Ising model on the stacked honeycomb lattice, with J₁, J₂, J₃, J₃′ and J₅

The infinite stacked honeycomb lattice consists of the integer points (x, y, z) with x − y not divisible by 3, with metric R² = x² + xy + y² + 2z². Each site has a spin σ = ±1, and H = Σ J σᵢσⱼ, counting each pair once, with couplings labelled by symmetry class.

class | R² | example | pairs per site
1 | 1 | (1,0,0) to (0,1,0) | 3/2
2 | 2 | (1,0,0) to (1,0,1) | 1
3 | 3 | (0,1,0) to (1,0,1), Δz = ±1 | 3
3′ | 3 | (2,0,0) to (0,1,0), Δz = 0 | 3
5 | 5 | (0,1,0) to (2,0,1) | 6

Bound the ground-state energy per site, E₀, for (J₁, J₂, J₃, J₃′, J₅) = (−6, −3, −2, 1, 1), (−6, −1, 3, 3, −1), (5, 4, 1, 3, 1) and (−3, −2, 1, 1, 1).

With spatial averages C = ⟨σᵢσⱼ⟩, the energy per site is E = (3/2)J₁C₁ + J₂C₂ + 3J₃C₃ + 3J₃′C₃′ + 6J₅C₅. An inequality that holds in every state of a small cluster can be averaged over all the cluster's symmetry images. That makes it a linear constraint on these moments in any configuration, periodic or not. Below, a, b, c, … are the values on a cluster's sites, in order, and brackets give the classes of their pairs. Each step adds a constraint that the last optimum violates, and minimizes E again. The steps were picked from a wider search, with the final certificate known.

For (−6, −3, −2, 1, 1), E = −9C₁ − 3C₂ − 6C₃ + 3C₃′ + 6C₅. Term by term, E ≥ −27 at the moments (C₁, C₂, C₃, C₃′, C₅) = (1, 1, 1, −1, −1).
On the triangle a (1,0,0), b (0,1,0), c (2,0,1) [ab in class 1; ac in 3; bc in 5], ⟨(b+c−a)²⟩ = 3 − 2C₁ − 2C₃ + 2C₅ ≥ 1, as the sum is odd, so L₁ = 1 − C₁ − C₃ + C₅ ≥ 0. It was −2 at the last optimum; now linear programming gives E ≥ −15 at (1, 1, 1, −1, 1).
On the equilateral triangle a (2,0,0), b (0,1,0), c (1,2,0) [all pairs in class 3′], (a+b+c)² ≥ 1 gives L₂ = 1 + 3C₃′ ≥ 0. It was −2; now E ≥ −13 at (1, 1, 1, −1/3, 1).
On (2,0,0), (0,1,0), (0,1,1) [bc in 2; ab in 3′; ac in 5], (a+b−c)² ≥ 1 gives L₃ = 1 − C₂ + C₃′ − C₅ ≥ 0. It was −4/3, but (1, 1, −1/3, −1/3, −1/3) still reaches −13.
On (1,0,0), (0,1,0), (1,0,1) [ab in 1; ac in 2; bc in 3], (b+c−a)² ≥ 1 gives L₄ = 1 − C₁ − C₂ + C₃ ≥ 0. It was −4/3; now E ≥ −11 at (1, 1/3, 1/3, −1/3, 1/3).
The certificate is E + 11 = (15/2)L₁ + (1/2)L₂ + (3/2)L₃ + (3/2)L₄, in which no term is negative. From above, a search of periodic cells suggests σ = −1 only where x − y ≡ 1, 2 mod 6 (4-site cell). Per cell 2 of 6, 0 of 4, 4 of 12, 8 of 12 and 16 of 24 pairs are antiparallel, and the moments are (1/3, 1, 1/3, −1/3, −1/3), so E₀ = −11.
Relative to the ordering energy (a uniformly random configuration’s energy minus this one’s), 11, the gap went 145%, 36%, 18%, 18%, 0, and dropping one constraint reopens it to 127% (L₁), 9.1% (L₂), 18% (L₃) or 18% (L₄). The simpler choice of σ = +1 everywhere has moments (1, 1, 1, 1, 1), so the certificate's nonzero term is L₂ = 4, and it lies (1/2)·4 = 2 above the lower bound.

For (−6, −1, 3, 3, −1), E = −9C₁ − C₂ + 9C₃ + 9C₃′ − 6C₅. With L₁ to L₄, E ≥ −26 at (1, −1, −1, −1/3, 1).
On the sites of L₁, (a−b+c)² ≥ 1 gives L₅ = 1 − C₁ + C₃ − C₅ ≥ 0. It was −2; now E ≥ −14 at (1, −1, −1, −1/3, −1).
On (1,0,0), (2,0,0), (0,1,0) [ab, ac in 1; bc in 3′], (b+c−a)² ≥ 1 gives L₆ = 1 − 2C₁ + C₃′ ≥ 0. It was −4/3; now E ≥ −38/3 at (1/3, −1/3, −1, −1/3, −1/3).
On (2,0,0), (0,1,0), (1,0,1) [ac, bc in 3; ab in 3′], (a+b+c)² ≥ 1 gives L₇ = 1 + 2C₃ + C₃′ ≥ 0. It was −4/3; now E ≥ −34/3 at (1/3, 1/3, −1/3, −1/3, 1/3).
On a (1,−1,0), b (1,0,0), c (0,1,0), d (2,0,1), e (0,1,1) [ab, bc in 1; ce in 2; bd, be in 3; ac, de in 3′; ad, ae, cd in 5], ⟨(b+d+e−a−c)²⟩ = 5 − 4C₁ − 2C₂ + 4C₃ + 4C₃′ − 6C₅ ≥ 1, so L₈ = 2 − 2C₁ − C₂ + 2C₃ + 2C₃′ − 3C₅ ≥ 0. It was −4/3; now E ≥ −10 at (1/3, −1, −1/3, −1/3, 1/3).
The certificate is E + 10 = (5/2)L₆ + (5/2)L₇ + 2L₈ + (1 + C₂). Take σ = −1 only where x − y + 3z ≡ 1, 2 mod 6 (4-site cell). Per cell 2 of 6, 4 of 4, 8 of 12, 8 of 12 and 8 of 24 pairs are antiparallel, which matches the optimum, so E₀ = −10.
Relative to the ordering energy, 10, the gap went 160%, 40%, 27%, 13%, 0, and dropping one constraint reopens it to 27% (L₆), 27% (L₇) or 13% (L₈). For general couplings the multipliers are (6J₃ − 3J₁ − 12J₃′)/4 on L₅, (4J₃′ + 16J₅ − 5J₁ − 2J₃)/8 on L₆, (J₁ + 10J₃ + 4J₃′ + 16J₅)/8 on L₇, (J₁ − 2J₃ + 4J₃′ − 8J₅)/4 on L₈ and (J₁ + 4J₂ − 2J₃ + 4J₃′ − 8J₅)/4 on (1 + C₂). Varying J₃′ alone, the proof holds for 2 ≤ J₃′ ≤ 3.

For (5, 4, 1, 3, 1), E = (15/2)C₁ + 4C₂ + 3C₃ + 9C₃′ + 6C₅. With L₁ to L₈, E ≥ −43/2 at (−1, −1, −1/3, −1/3, −1).
On the sites of L₄, (a+b+c)² ≥ 1 gives L₉ = 1 + C₁ + C₂ + C₃ ≥ 0. It was −4/3; now E ≥ −35/2 at (−1, −1, 1, −1/3, −1).
On a (1,−1,0), b (1,0,0), c (2,0,0), d (0,1,0), e (0,1,1) [ab, bc, bd in 1; de in 2; be in 3; ac, ad, cd in 3′; ae, ce in 5], ⟨(a+b+c+d+e)²⟩ = 5 + 6C₁ + 2C₂ + 2C₃ + 6C₃′ + 4C₅ ≥ 1, so L₁₀ = 2 + 3C₁ + C₂ + C₃ + 3C₃′ + 2C₅ ≥ 0. It was −4; now E ≥ −31/4 at (1/2, −1, −1/2, 0, −1).
On a (1,−1,0), b (2,0,0), c (0,1,0), d (2,0,1), e (0,1,1) [bd, ce in 2; ab, ac, bc, de in 3′; ad, ae, be, cd in 5], ⟨(a+b+c+d+e)²⟩ = 5 + 4C₂ + 8C₃′ + 8C₅ ≥ 1, so L₁₁ = 1 + C₂ + 2C₃′ + 2C₅ ≥ 0. It was −2; now E ≥ −13/2 at (−1/3, −1, 1/3, −1/3, 1/3).
The certificate is E + 13/2 = (1/4)L₂ + (3/4)L₉ + (9/4)L₁₀ + (3/4)L₁₁ + (1/4)(1 + C₂). Take σ = −1 only where x + y + z ≡ 0 mod 2 (4-site cell). Per cell 4 of 6, 4 of 4, 4 of 12, 8 of 12 and 8 of 24 pairs are antiparallel, which matches the optimum, so E₀ = −13/2.
Relative to the ordering energy, 13/2, the gap went 231%, 169%, 19%, 0, and dropping one constraint reopens it to 4.4% (L₂), 5.1% (L₉), 87% (L₁₀) or 19% (L₁₁). For general couplings the multipliers are (2J₃ + 4J₃′ − J₁ − 8J₅)/4 on L₂, (18J₃ − 3J₁)/4 on L₉, (3J₁ − 6J₃)/4 on L₁₀, (6J₃ + 12J₅ − 3J₁)/4 on L₁₁ and (3J₁ + 4J₂ − 18J₃ − 12J₅)/4 on (1 + C₂). Varying J₅ alone, the proof holds for 3/4 ≤ J₅ ≤ 13/12.

For (−3, −2, 1, 1, 1), E = −(9/2)C₁ − 2C₂ + 3C₃ + 3C₃′ + 6C₅. With L₁ to L₁₁, E ≥ −17/2 at (1, −1, −1, 1, −1).
The certificate is E + 17/2 = (1/2)L₁ + (7/2)L₄ + (3/2)L₁₁ + (1/2)(1 − C₁) + (5/2)(1 + C₅). Take σ = −1 only where z ≡ 0 mod 2 (4-site cell). Per cell 0 of 6, 4 of 4, 12 of 12, 0 of 12 and 24 of 24 pairs are antiparallel, which matches the optimum, so E₀ = −17/2.
Relative to the ordering energy, 17/2, dropping one constraint reopens the gap to 2.9% (L₁), 47% (L₄) or 20% (L₁₁). As C₃′ = 1 + (1/2)L₁ + (1/2)L₄ + (1/2)L₁₁ − (1 − C₁) − (3/2)(1 + C₅), and C₃′ ≤ 1 always, any configuration within ε of E₀ has 1 − 2ε ≤ C₃′ ≤ 1.

The searches whose results were kept took under 0.01 s, with candidate clusters and inequalities already listed.